Testing a 2-RDM bound against second-order perturbation theory: 10 electrons in 8 orbitals of vinyl chloride with its H4–C1–C2–Cl dihedral at 150°

Vinyl chloride (C₂H₃Cl, SMILES C=CCl, with its heavy atoms numbered from the left), turned about its C1–C2 bond so that the dihedral H4–C1–C2–Cl is 150° (from 180°). Bond lengths in Å: C1–C2 1.32; C2–Cl 1.72; C2–H6 1.08. We keep 10 electrons in 8 localized RHF/6-31G orbitals, and freeze the other 22. Filled in the mean field: 1 = σ(C2–Cl), 2 = σ(C2–H6), 3 = p(Cl), 4 = p′(Cl), 5 = π(C1–C2). Empty: 6 = π*(C1–C2), 7 = σ*(C2–Cl), 8 = σ*(C2–H6).

H = Σ h_pq E_pq + ½ Σ (pq|rs)(E_pq E_rs − δ_qr E_ps), where E_pq = a_p†a_q + b_p†b_q, and a and b annihilate up and down electrons. Our bounds are for this finite model, defined by these rounded integrals, with h_pq = h_qp, (pq|rs) = (qp|rs) = (rs|pq) and all others zero. Repulsion integrals under 15 were replaced by their mean field. All energies are in millihartree.
h11 = −4542, h22 = −3894, h33 = −3677, h44 = −3680, h55 = −3225, h66 = −3024, h77 = −3698, h88 = −2944, h12 = −140, h13 = −1, h14 = −3, h15 = −36, h17 = −63, h18 = −46, h23 = −37, h24 = 28, h25 = 21, h27 = −143, h28 = −435, h35 = −78, h36 = −26, h38 = −17, h45 = −80, h46 = −34, h56 = 569, h67 = −37, h68 = 42, h78 = −13
(11|11) = 618, (11|22) = 380, (11|33) = 434, (11|44) = 435, (11|55) = 345, (11|66) = 361, (11|77) = 549, (11|88) = 374, (22|22) = 701, (22|33) = 243, (22|44) = 241, (22|55) = 382, (22|66) = 399, (22|77) = 414, (22|88) = 648, (33|33) = 521, (33|44) = 466, (33|55) = 230, (33|66) = 241, (33|77) = 395, (33|88) = 239, (44|44) = 526, (44|55) = 230, (44|66) = 240, (44|77) = 396, (44|88) = 237, (55|55) = 457, (55|66) = 465, (55|77) = 368, (55|88) = 372, (66|66) = 495, (66|77) = 389, (66|88) = 389, (77|77) = 547, (77|88) = 410, (88|88) = 650
(12|12) = 15, (13|13) = 31, (14|14) = 31, (17|17) = 138, (18|18) = 15, (25|25) = 22, (26|26) = 28, (27|27) = 24, (28|28) = 159, (34|34) = 29, (37|37) = 18, (47|47) = 18, (56|56) = 140, (67|67) = 19, (68|68) = 18, (78|78) = 23
(11|12) = 26, (11|27) = 31, (11|28) = 82, (11|35) = 17, (11|45) = 15, (11|56) = −96, (22|17) = 110, (22|18) = 31, (22|36) = −18, (22|38) = 16, (22|56) = −120, (33|17) = −88, (33|27) = 20, (33|28) = 30, (33|36) = 38, (33|38) = −16, (33|46) = 24, (33|56) = −41, (44|17) = −90, (44|27) = 20, (44|28) = 29, (44|36) = 31, (44|46) = 30, (44|56) = −40, (55|17) = 88, (55|28) = 77, (55|36) = −27, (55|46) = −22, (55|78) = −21, (66|17) = 94, (66|28) = 88, (66|36) = −28, (66|46) = −23, (66|78) = −18, (77|12) = 20, (77|17) = 55, (77|27) = 20, (77|28) = 101, (77|56) = −104, (88|17) = 110, (88|18) = 27, (88|36) = −17, (88|38) = 17, (88|56) = −112
(12|27) = 17, (12|28) = 17, (13|37) = −20, (14|47) = −21, (16|67) = 15, (17|28) = 44, (17|36) = −23, (17|46) = −18, (17|56) = −41, (18|78) = 15, (25|26) = −24, (25|68) = −17, (26|58) = −16, (26|68) = 20, (27|78) = 19, (28|56) = −40, (35|56) = −17, (57|67) = −15, (58|68) = −15

To see why a bound on the energy E of the lowest singlet is loose, we weaken the correlation. Let F = Σ ε_p n_p, where ε is the diagonal of the Fock matrix, and replace H by F + λ(H − F). Does the bound get the energy right to second order in λ, and which conditions make it do so? The variational 2-RDM (two-electron reduced density matrix) lower bound, or bootstrap, is a semidefinite program. Its unknowns are the one- and two-body moments (expectation values), and it minimizes ⟨H⟩ under conditions that the true state meets. The moments that it finds, the minimizer, need not be those of any state. They can be taken real, and averaged over spin rotations. We start with the sum rules ⟨N⟩ = 10, ⟨E_pq N⟩ = 10⟨E_pq⟩ and ⟨S²⟩ = 0, and with ⟨O†O⟩ ≥ 0 for every O that removes two electrons (the P condition), adds two (Q) or moves one (G). At each step we try further conditions, shortlist them by their results, and from that list keep the cheapest that gains at least three quarters as much as the best, as λ → 0 when we aim at weak coupling and otherwise at λ = 1.

For orbital 1, say, α1 = a1†a1, β1 = b1†b1, α1′ = 1 − α1, n1 = E11, m1 = 2 − n1, S1 is its spin, and z1, s1 and d1 project on zero, single and double occupation. A configuration lists the number of electrons in each orbital. The upper bound comes from a trial state, here the lowest singlet eigenvector, at −21992.141. Its main configurations, with their weights rounded down, are 22222000 93.5%, 22220200 4.0%, 20222002 0.69%, 02222020 0.63%, 21221101 0.21%, 12221110 0.14%. Numbers are computed in floating point unless they are called proved. Proved bounds are rounded outwards. Unproved energies and gains can be off by 1 in their last digit, as we round them so that they add up. Working uses the printed numbers, an expectation value given without working uses the unrounded moments, and a 0 may be a small number rounded.

The ε_p = h_pp + Σ_i [2(pp|ii) − (pi|pi)], summed over filled i, are −813, −738, −470, −470, −416, 220, 348 and 622. The mean-field determinant has ⟨H⟩ = −21925.
Second-order perturbation theory lowers the energy by λ² times the sum over excitations of a squared matrix element divided by the rise in F. That is 140²/1272 ≈ 15.41 for 55→66, 159²/2720 ≈ 9.29 for 22→88, 138²/2322 ≈ 8.20 for 11→77, 4·41²/1797 ≈ 3.74 for 15→67, 4·44²/2521 ≈ 3.07 for 12→78, 4(16² − (−16)·(−40) + 40²)/1996 ≈ 2.44 for 25→68, 4·23²/1851 ≈ 1.14 for 13→67, 4·18²/1851 ≈ 0.70 for 14→67 and 1.16 for the rest, which add up to 45.15.

At λ = 1, ½ and ¼, the lowest singlet's energy less the determinant's, divided by λ², is −67.141, −53.121 and −48.682. The gaps that P, Q and G leave, divided by λ², are 4.410, 2.543 and 2.020. Their limit as λ → 0 comes from another semidefinite program, for the first- and second-order changes in the moments, and is 1.669. It isn't zero, so P, Q and G get even the second-order energy wrong.

Step 1. We aim at weak coupling, and look at λ = ¼, with the lowest eigenvector there as the trial state. We show a few of the moments, rounded, in units of 10⁻⁶. We mostly pick ones that differ a lot from the trial state's, or that a test below depends on.
moment | meaning | trial state | minimizer
z2 | σ(C2–H6) empty | 273 | 330
m2m5 | holes in σ(C2–H6) times holes in π(C1–C2) | 83 | 367
n6n8 | electrons in π*(C1–C2) times electrons in σ*(C2–H6) | 83 | 385
S2·S5 | spin correlation of σ(C2–H6) and π(C1–C2) | −38 | −47
E82² | a pair from σ(C2–H6) to σ*(C2–H6) | −31670 | −33522
E52E86 | electrons from σ(C2–H6) to π(C1–C2) and from π*(C1–C2) to σ*(C2–H6) | 814 | 1195
E62E85 | electrons from σ(C2–H6) to π*(C1–C2) and from π(C1–C2) to σ*(C2–H6) | −723 | 8069
Against the trial state, the minimizer changes the terms of H that move no electrons by +0.134. Among the others, it saves most on moving a pair from σ(C2–H6) to σ*(C2–H6) (−0.074), then two electrons from σ(C2–H6) and π(C1–C2) to π*(C1–C2) and σ*(C2–H6) (−0.048), then a pair from π(C1–C2) to π*(C1–C2) (−0.044).
With K = n6 + n7 + n8 electrons excited, ⟨K(K − 1)⟩/⟨K⟩ would be 1 for double excitations alone. It is 1.00 in the trial state and 1.35 in the minimizer, whose excitations come in larger bunches.

To leading order, a double excitation's probability is the square of its amplitude, the moment that moves two electrons from given filled to given empty spin orbitals. So the sum of those squares, divided by half the number of excited electrons, should be at most 1 to that order. It is 0.999 in the trial state and 1.068 in the minimizer, which gets more amplitude than it pays for in excited electrons.

To find the numbered tests, we scan thousands of simple inequalities at the minimizer, and pick a few that it breaks, favouring short ones with a large estimated gain.

Erdahl's T2 condition is ⟨O†O + OO†⟩ ≥ 0 for any sum O of products of a creator followed by two annihilators. The three-body terms cancel.
(1) This tests the amplitude for moving two electrons from σ(C2–H6) and π*(C1–C2) to π(C1–C2) and σ*(C2–H6) with the T2 operators u = b2†a2a8 and v = b5†a2a6, writing (u,v) for ⟨u†v + vu†⟩.
(u,u) = ⟨α2β2′α8 + α2′β2α8′⟩ = ⟨α2′ − α2′β2′ − α2′α8 + β2′α8⟩ = 372 − 330 − 372 + 325 = −5, which is already impossible
(v,v) = ⟨α2β5′α6 + α2′β5α6′⟩ = ⟨α2′ − α2′β5′ − α2′α6 + β5′α6⟩ = 372 − 107 − 83 + 1033 = 1215
(u,v) = ⟨−a8†b5†b2a6⟩ = −244
For O = 7u + v, (O,O) = 49(−5) + 1215 + 14(−244) = −2446, which is impossible. The trial state gives 258.

(2) W = 2 S2·S8 + S2·S5 vanishes unless σ(C2–H6) has an unpaired electron. If only orbital 8 has one too, W ≥ −3/2, and if only 5 has, W ≥ −¾. If both have, W is ¾ in the quartet and −¾ ± ½√3 in the doublets. So, rounding down, W ≥ −(13/8) s2.
⟨(13/8) s2 + 2 S2·S8 + S2·S5⟩ = (13/8)(85) + 2(−71) + (−47) ≈ −51, which is impossible. The trial state gives 17.9.

T1 is like T2, but for products of three annihilators. T2′ extends T2 by letting each of its two squares add its own single annihilators, on any of the same orbitals, to O. Braces limit O to some orbitals. Three sets in braces give the orbitals for each of O's three factors. Doublet or quartet limits O to that spin. We can ask that a few orbitals have a positive reduced density matrix, with only the electron numbers and spins that the other orbitals can complete. Its higher moments are new unknowns, shared with any other condition on those orbitals.
A condition's cost is its number of Lagrange multipliers: one for an equation or inequality, and r(r + 1)/2 for each spin block with r rows, which makes 6304 for P, Q and G.
Several candidates are chosen in advance, with each factor on all the filled or all the empty orbitals. They include two blocks of T2′ that we already expect, together, to get the second order right. To search for good orbitals for another condition, we estimate the gains of many choices at the λ that we look at, solve with up to three of the most promising, and list the best at that λ. Other candidates may just take the orbitals of a numbered test. In all we solve with 15 conditions, and list 13.
condition | cost | gap/λ² at 1 | at ½ | at ¼ | as λ → 0
(1) with any coefficients | 3 | 3.619 | 1.688 | 1.255 | 1.021
density matrix of {2,5,8} | 105 | 3.983 | 1.983 | 1.507 | 1.259
quartet T2 on {2,5,6,8}†{2,8}{3,5,6,8} | 406 | 2.451 | 0.970 | 0.656 | 0.506
T1 on {1,2,3,4,5}{6,7,8}{6,7,8} | 1155 | 3.399 | 1.829 | 1.473 | 1.266
quartet T1 | 1596 | 4.319 | 2.522 | 2.008 | 1.665
doublet T2 on {2,5,6,8}†{2,5,6}{2,5,6,8} | 1830 | 2.306 | 0.984 | 0.712 | 0.571
T2′ on {1,2,3,4,5}†{6,7,8}{6,7,8} | 2011 | 2.814 | 0.830 | 0.372 | 0.125
T2′ on {2,5,6,8}†{2,5,6}{2,5,8} | 2380 | 2.214 | 0.884 | 0.597 | 0.453
T1 on {1,2,3,5,6,8} | 2695 | 1.931 | 0.850 | 0.719 | 0.716
T2 on {6,7,8}†{1,2,3,4,5}{1,2,3,4,5} | 3315 | 4.410 | 2.543 | 2.020 | 1.669
T2′ on {6,7,8}†{1,2,3,4,5}{1,2,3,4,5} | 4651 | 3.359 | 1.172 | 0.628 | 0.298
T2 on {6,7,8}†{1,2,3,4,5}{6,7,8} | 5130 | 3.452 | 1.838 | 1.454 | 1.231
T2′ on {1,2,3,4,5}†{6,7,8}{6,7,8} plus T2′ on {6,7,8}†{1,2,3,4,5}{1,2,3,4,5} | 6662 | 2.576 | 0.735 | 0.286 | 0.000
The cheapest that gets the second order right, to these digits, is T2′ on {1,2,3,4,5}†{6,7,8}{6,7,8} plus T2′ on {6,7,8}†{1,2,3,4,5}{1,2,3,4,5}. We keep T2′ on {1,2,3,4,5}†{6,7,8}{6,7,8}.

Step 2. We aim at weak coupling, and look at λ = ¼, with the lowest eigenvector there as the trial state. The unit is now 10⁻⁷.
moment | meaning | trial state | minimizer
d7 | σ*(C2–Cl) doubly occupied | 2771 | 2804
m2m5 | holes in σ(C2–H6) times holes in π(C1–C2) | 826 | 4835
m2n6 | holes in σ(C2–H6) times electrons in π*(C1–C2) | 1383 | 6025
E25E86 | electrons from π(C1–C2) to σ(C2–H6) and from π*(C1–C2) to σ*(C2–H6) | 557 | 1492
E62E85 | electrons from σ(C2–H6) to π*(C1–C2) and from π(C1–C2) to σ*(C2–H6) | −7233 | 9250
⟨K(K − 1)⟩/⟨K⟩ is 1.49, against 1.00 in the trial state.

The ratio of squared amplitudes to excited pairs is now 0.999.

(3) This tests the amplitude for moving two electrons from π(C1–C2) and π*(C1–C2) to σ(C2–H6) and σ*(C2–H6) with the T1 operators u = a2b2a8, v = a2b5a6 and w = a1b1a8.
(u,u) = ⟨α2β2α8 + α2′β2′α8′⟩ = ⟨α8 + α2′β2′ − α2′α8 − β2′α8⟩ = 3318 + 2795 − 3314 − 2656 = 143
(v,v) = ⟨α2β5α6 + α2′β5′α6′⟩ = ⟨α6 + α2′β5′ − α2′α6 − β5′α6⟩ = 11465 + 1282 − 1504 − 9879 = 1364
(w,w) = ⟨α1β1α8 + α1′β1′α8′⟩ = ⟨α8 + α1′β1′ − α1′α8 − β1′α8⟩ = 3318 + 2589 − 649 − 554 = 4704
(u,v) = ⟨a8†b2†b5a6⟩ = 747
(u,w) = ⟨a2†b2†b1a1⟩ = 832
(v,w) = 0
For O = 5u − 2v − w, (O,O) = 25(143) + 4(1364) + 4704 − 20(747) − 10(832) + 4(0) = −9525, which is impossible. The trial state gives 7173.

(4) X = α1′ + β7 − α7 takes integer values, so X(X − 1) ≥ 0.
⟨½X(X − 1)⟩ = ⟨α7 − α1′α7 + α1′β7 − α7β7⟩ = 4127 − 3974 + 2633 − 2804 = −18, which is impossible. The trial state gives 1.8.

Three-positivity is ⟨O†O⟩ ≥ 0 for every O with terms of degree one and three, with the three-body moments as new unknowns.
We solve with 12 conditions, and list 9.
condition | cost | gap/λ² at 1 | at ½ | at ¼ | as λ → 0
(4) alone | 1 | 2.814 | 0.830 | 0.371 | 0.106
T1 on {1,2}{6,8}{1,2,5} | 157 | 2.747 | 0.793 | 0.352 | 0.125
three-positivity on {1,6,7} | 1094 | 2.761 | 0.809 | 0.358 | 0.106
T1 on {1,2,3,4,5}{6,7,8}{6,7,8} | 1155 | 2.562 | 0.739 | 0.336 | 0.125
T1 on {1,2,5,6,7,8} | 2695 | 1.304 | 0.399 | 0.206 | 0.115
T2′ on {2,5,6,8} | 2928 | 1.850 | 0.566 | 0.254 | 0.073
T2′ on {6,7,8}†{1,2,3,4,5}{1,2,3,4,5} | 4651 | 2.576 | 0.735 | 0.286 | 0.000
T1 on {1,2,5,6}{5,6,7,8}{1,2,3,6,7,8} | 5026 | 1.194 | 0.373 | 0.196 | 0.108
T2 on {6,7,8}†{1,2,3,4,5}{6,7,8} | 5130 | 2.409 | 0.678 | 0.285 | 0.066
The cheapest that gets the second order right, to these digits, is T2′ on {6,7,8}†{1,2,3,4,5}{1,2,3,4,5}. We keep T2′ on {6,7,8}†{1,2,3,4,5}{1,2,3,4,5}.

Step 3. We aim at full strength, and look at λ = 1. The unit is now 10⁻⁴.
moment | meaning | trial state | minimizer
z2 | σ(C2–H6) empty | 78 | 102
m2n6 | holes in σ(C2–H6) times electrons in π*(C1–C2) | 51 | 179
m5n8 | holes in π(C1–C2) times electrons in σ*(C2–H6) | 42 | 127
n6n7 | electrons in π*(C1–C2) times electrons in σ*(C2–Cl) | 52 | 194
E71E65 | electrons from σ(C2–Cl) to σ*(C2–Cl) and from π(C1–C2) to π*(C1–C2) | 777 | 893
Against the trial state, the minimizer changes the terms of H that move no electrons by +5.24. Among the others, it saves most on moving two electrons from σ(C2–Cl) and π(C1–C2) to π*(C1–C2) and σ*(C2–Cl) (−0.95), then two electrons from σ(C2–H6) and π(C1–C2) to π*(C1–C2) and σ*(C2–H6) (−0.80), then a pair from σ(C2–H6) to σ*(C2–H6) (−0.64).
⟨K(K − 1)⟩/⟨K⟩ is 1.53, against 1.06 in the trial state.

(5) This tests the amplitude for moving two electrons from σ(C2–H6) and π*(C1–C2) to π(C1–C2) and σ*(C2–H6) with the T2 operators u = b2†a2a8, v = b7†a2a7 and w = b5†a2a6.
(u,u) = ⟨α2β2′α8 + α2′β2α8′⟩ = ⟨α2′ − α2′β2′ − α2′α8 + β2′α8⟩ = 112 − 102 − 103 + 99 = 6
(v,v) = ⟨α2α7β7′ + α2′α7′β7⟩ = ⟨α7 − α2′α7 + α2′β7 − α7β7⟩ = 111 − 29 + 30 − 82 = 30
(w,w) = ⟨α2β5′α6 + α2′β5α6′⟩ = ⟨α2′ − α2′β5′ − α2′α6 + β5′α6⟩ = 112 − 38 − 45 + 441 = 470
(u,v) = ⟨−a8†b7†b2a7⟩ = 16
(u,w) = ⟨−a8†b5†b2a6⟩ = −80
(v,w) = ⟨−a6†b7†b5a7⟩ = −15
For O = 7u − 2v + w, (O,O) = 49(6) + 4(30) + 470 − 28(16) + 14(−80) − 4(−15) = −624, which is impossible. The trial state gives 243.

(6) This tests the amplitude for moving two electrons from σ(C2–H6) and π*(C1–C2) to π(C1–C2) and σ*(C2–H6) with the T1 operators u = a2b5a8, v = b2a5a8 and w = a2b2a6.
(u,u) = ⟨α2β5α8 + α2′β5′α8′⟩ = ⟨α8 + α2′β5′ − α2′α8 − β5′α8⟩ = 105 + 38 − 103 − 31 = 9
(v,v) = ⟨β2α5α8 + β2′α5′α8′⟩ = ⟨α8 + β2′α5′ − β2′α8 − α5′α8⟩ = 105 + 38 − 99 − 33 = 11
(w,w) = ⟨α2β2α6 + α2′β2′α6′⟩ = ⟨α6 + α2′β2′ − α2′α6 − β2′α6⟩ = 477 + 102 − 45 − 44 = 490
(u,v) = ⟨−a2†b5†b2a5⟩ = −2
(u,w) = ⟨a8†b5†b2a6⟩ = 80
(v,w) = ⟨−a5†a8†a6a2⟩ = −92
For O = 3u − 3v − w, (O,O) = 9(9) + 9(11) + 490 − 18(−2) − 6(80) + 6(−92) = −326, which is impossible. The trial state gives 146. Mixing in 326/472 ≈ 69% of the trial state would repair it, so alone it can close at most that much of the gap.

We solve with 9 conditions, and list 8.
condition | cost | gap/λ² at 1 | at ½ | at ¼ | as λ → 0
(6) alone | 1 | 2.524 | 0.729 | 0.285 | 0.000
T2 on {2,5,7}†{2}{6,7,8} | 216 | 2.468 | 0.699 | 0.271 | 0.000
density matrix of {2,5,6,8} | 902 | 1.569 | 0.412 | 0.146 | 0.000
T1 on {1,2,3,4,5}{6,7,8}{6,7,8} | 1155 | 2.289 | 0.617 | 0.238 | 0.000
density matrices of {1,2,7,8} and {2,5,6,8} | 1804 | 1.224 | 0.241 | 0.071 | 0.000
T1 on {1,2,3,4,5}{1,2,3,4,5}{6,7,8} | 3315 | 2.147 | 0.588 | 0.227 | 0.000
T2 on {2,3,5,6,8} | 9150 | 1.606 | 0.426 | 0.163 | 0.000
T2 on {1,2,3,4,5}†{1,2,3,4,5}{6,7,8} | 14175 | 2.112 | 0.580 | 0.227 | 0.000
We keep the density matrices of {1,2,7,8} and {2,5,6,8}.

Step 4. We aim at full strength, and look at λ = 1. The unit is now 10⁻⁵.
moment | meaning | trial state | minimizer
m5n7 | holes in π(C1–C2) times electrons in σ*(C2–Cl) | 383 | 1330
n6n7 | electrons in π*(C1–C2) times electrons in σ*(C2–Cl) | 521 | 1650
E61E67 | electrons from σ(C2–Cl) to π*(C1–C2) and from σ*(C2–Cl) to π*(C1–C2) | −3 | −313
E71E65 | electrons from σ(C2–Cl) to σ*(C2–Cl) and from π(C1–C2) to π*(C1–C2) | 7769 | 8575
E75E67 | electrons from π(C1–C2) to σ*(C2–Cl) and from σ*(C2–Cl) to π*(C1–C2) | 1 | 480
Against the trial state, the minimizer changes the terms of H that move no electrons by +2.77. Among the others, it saves most on moving two electrons from σ(C2–Cl) and π(C1–C2) to π*(C1–C2) and σ*(C2–Cl) (−0.66), then two electrons from σ(C2–Cl) and σ(C2–H6) to σ*(C2–Cl) and σ*(C2–H6) (−0.34), then two electrons from σ(C2–Cl) and p(Cl) to π*(C1–C2) and σ*(C2–Cl) (−0.33).
⟨K(K − 1)⟩/⟨K⟩ is 1.25, against 1.06 in the trial state.

(7) This tests the amplitude for moving an electron from π(C1–C2) to π*(C1–C2) with the T1 operators u = a1b5a7, v = a1a6b7 and w = a1b6a7.
(u,u) = ⟨α1β5α7 + α1′β5′α7′⟩ = ⟨α7 + α1′β5′ − α1′α7 − β5′α7⟩ = 1065 + 274 − 965 − 303 = 71
(v,v) = ⟨α1α6β7 + α1′α6′β7′⟩ = ⟨α1′ − α1′α6 − α1′β7 + α6β7⟩ = 982 − 385 − 716 + 385 = 266
(w,w) = ⟨α1β6α7 + α1′β6′α7′⟩ = ⟨α1′ − α1′β6 − α1′α7 + β6α7⟩ = 982 − 322 − 965 + 385 = 80
(u,v) = ⟨−a6†b7†b5a7⟩ = −159
(u,w) = ⟨−b6†b5α1′ + b6†b5α7⟩ = −55 + 77 = 22
(v,w) = ⟨−a6†b7†b6a7⟩ = 55
For O = 2u + v − w, (O,O) = 4(71) + 266 + 80 + 4(−159) − 4(22) − 2(55) = −204, which is impossible. The trial state gives 499.

(8) This tests the amplitude for moving two electrons from σ(C2–Cl) and σ*(C2–Cl) to π*(C1–C2) with the T2 operators u = a6†a1a7, v = b7†b6a7 and w = b5†a1b7.
(u,u) = ⟨α1α6′α7 + α1′α6α7′⟩ = ⟨α7 + α1′α6 − α1′α7 − α6α7⟩ = 1065 + 385 − 965 − 440 = 45
(v,v) = ⟨β6α7β7′ + β6′α7′β7⟩ = ⟨β7 + β6α7 − β6β7 − α7β7⟩ = 1065 + 385 − 440 − 785 = 225
(w,w) = ⟨α1β5′β7 + α1′β5β7′⟩ = ⟨α1′ − α1′β5′ − α1′β7 + β5′β7⟩ = 982 − 274 − 716 + 362 = 354
(u,v) = ⟨a6†b6†b7a1⟩ = −157
(u,w) = ⟨a6†b7†b5a7⟩ = 159
(v,w) = 0
For O = 4u + 2v − w, (O,O) = 16(45) + 4(225) + 354 + 16(−157) − 8(159) − 4(0) = −1810, which is impossible. The trial state gives 2399.

We solve with 9 conditions, and list 8.
condition | cost | gap/λ² at 1 | at ½ | at ¼ | as λ → 0
(7) with any coefficients | 6 | 1.210 | 0.241 | 0.071 | 0.000
density matrix of {1,5,6,7} | 902 | 0.961 | 0.184 | 0.057 | 0.000
T1 on {1,2,3,4,5}{6,7,8}{6,7,8} | 1155 | 1.208 | 0.236 | 0.070 | 0.000
T1 on {1,2,3,4,5}{1,2,3,4,5}{6,7,8} | 3315 | 1.202 | 0.237 | 0.071 | 0.000
three-positivity on {1,5,6,7} | 5732 | 1.004 | 0.195 | 0.060 | 0.000
T2 on {1,3,5,6,7} | 9150 | 0.996 | 0.194 | 0.056 | 0.000
T2′ on {1,3,5,6,7} | 10455 | 0.972 | 0.184 | 0.052 | 0.000
T2 on {1,2,3,4,5}†{1,2,3,4,5}{6,7,8} | 14175 | 1.142 | 0.223 | 0.066 | 0.000
We keep the density matrix of {1,5,6,7}.

At λ = 1 the gap is now 0.961, and the error in the second-order energy has gone from 1.669 to 0.000. Leaving out each addition in turn would lose 0.201, 0.091, 1.264 and 0.263 at λ = 1. For comparison, P, Q and G would leave 0.885 with all of T1 at a cost of 15792, or 0.082 with all of T2′ at a cost of 164856.

For the conditions that we kept, the Lagrange multipliers write H as a constant plus terms with nonnegative expectation values (a sum-of-squares certificate, too long to print). Rounding them and the trial state, checking in exact arithmetic and rounding the result outwards proves −21993.102 ≤ E ≤ −21992.140.
Evaluating the certificate in the trial state shows where the remaining gap is, rounded so as to add up: 0.028 in P, 0.144 in Q, 0.411 in G, 0.080 in T2′ on {1,2,3,4,5}†{6,7,8}{6,7,8}, 0.022 in T2′ on {6,7,8}†{1,2,3,4,5}{1,2,3,4,5}, 0.191 in the density matrices of {1,2,7,8} and {2,5,6,8} and 0.085 in the density matrix of {1,5,6,7}.